12 repelling beads joined by 14 springs

Classical beads a to l move in three dimensions. Each of the springs ab, bc, bj, cd, cf, de, ef, eg, gh, gl, hi, hk, ij, jk has the energy r²/2, and each of the 66 pairs of beads adds 1/r, r being their distance. Springs can cross. Enclose the lowest energy E₀.

Bounds are rounded outwards (lower ones down, upper ones up), the best c down, and energies in other dimensions up. Unless stated otherwise, gaps come from the printed bounds.

For any w > 0, 1/r ≥ m(w) − wr²/2 with m = (3/2)w^(1/3), and equality at w = 1/r³. Giving each pair a weight w leaves Σ m(w) plus a quadratic form in the positions, with the matrix Ω = L − L(w), where L is the springs' graph Laplacian and L(w) that of the weights. So Ω ⪰ 0 proves E₀ ≥ Σ m(w).

Equal weights. The degrees are 1, 3, 3, 2, 3, 2, 3, 3, 2, 3, 2, 1, and det(λ − L) = λ(λ − 2)³(λ − 3)²(λ² − 5λ + 2)²(λ² − 6λ + 4). Its lowest nonzero root, 0.4384, must cover the eigenvalue 12w of L(w), so w = 0.03653 (rounded down) and E₀ ≥ 32.84.

Paths. There are 14, 18, 20, 11, 2, 1 pairs at graph distances D = 1, 2, 3, 4, 5, 6. Try w = c/D³. By Cauchy–Schwarz a pair's r² is at most D times the sum of r² along a shortest path, so it loads each spring there by c/D², shared equally among such paths. The loads, divided by c, are
bc bj eg gh: 1 + 4/4 + 7/9 + (9/2)/16 + 1/25 + (1/2)/36 = 3.1129
ab gl: 1 + 2/4 + 4/9 + 2/16 + 1/25 + 1/36 = 2.1372
cd cf de ef hi hk ij jk: 1 + 2/4 + 3/9 + (11/4)/16 + (1/2)/25 + (1/4)/36 = 2.0322
Loads up to 1 keep Ω ⪰ 0, so c ≈ 0.3212. The unrounded c gives m ≈ 1.0273, 0.5137, 0.3424, 0.2568, 0.2055, 0.1712 and E₀ ≥ 33.88. Testing Ω directly allows c = 0.4389, for 37.59.

Free weights. E is convex in the Gram matrix of the beads, so its minimum in 11 dimensions is easy to find, and its unrounded distances give the best w, here rounded down.
pairs | D | r | w | m | r in 3D
ab gl | 1 | 1.281 | 0.475 | 1.1704 | 1.28
bc bj eg gh | 1 | 1.624 | 0.233 | 0.9230 | 1.62
cd cf de ef hi hk ij jk | 1 | 1.289 | 0.467 | 1.1638 | 1.29
ac aj el hl | 2 | 2.551 | 0.0602 | 0.5879 | 2.55
bd bf bi bk dg fg gi gk | 2 | 2.721 | 0.0496 | 0.5511 | 2.72
ce hj | 2 | 1.953 | 0.134 | 0.7676 | 1.95
cj eh | 2 | 2.743 | 0.0484 | 0.5466 | 2.74
df ik | 2 | 1.333 | 0.422 | 1.1251 | 1.33
ad af ai ak dl fl il kl | 3 | 3.711 | 0.0195 | 0.4037 | 3.71
be bh cg gj | 3 | 3.138 | 0.0323 | 0.4777 | 3.14
ci ck dh dj ei ek fh fj | 3 | 3.464 | 0.024 | 0.4327 | 3.47
ae ah cl jl | 4 | 4.327 | 0.0123 | 0.3463 | 4.33
bg | 4 | 3.693 | 0.0198 | 0.4058 | 3.69
ch ej | 4 | 3.367 | 0.0261 | 0.4449 | 3.37
di dk fi fk | 4 | 3.884 | 0.017 | 0.3857 | 3.77–4.00
ag bl | 5 | 4.974 | 0.00812 | 0.3015 | 4.97
al | 6 | 6.255 | 0.00408 | 0.2397 | 6.25
Ω has the diagonal 0.29, 1.768, 1.472, 0.424, 1.472, 0.424, 1.768, 1.472, 0.424, 1.472, 0.424, 0.29, and exact elimination finds only the positive pivots 0.290, 0.817, 0.929, 0.177, 0.287, 0.004, 0.497, 0.938, 0.008, 0.004, 0.001. So E₀ ≥ 40.650. Weights of 14 digits (0.01 s) give 40.6734, and with the best of 150 descents in 3D,
40.6734 ≤ E₀ ≤ 40.6748.

Relative to the upper bound, the gap is 19% with equal weights, 17% with paths, 7.6% with the best c and 0.0034% with free weights. The relaxed optimum spans 4 dimensions (numerically), with Σx² = 30.2, 21.7, 0.888, 0.888 along its principal axes. The trial has Σx² = 30.2, 21.7, 1.77. Of the gap, from unrounded values, under 0.1% is the quadratic form Ω, and the tangents lose over 99.9%, led by the row of di (99.7%). The best energies found in 1D (56.2548) and in 2D (41.2699) obey the same bound.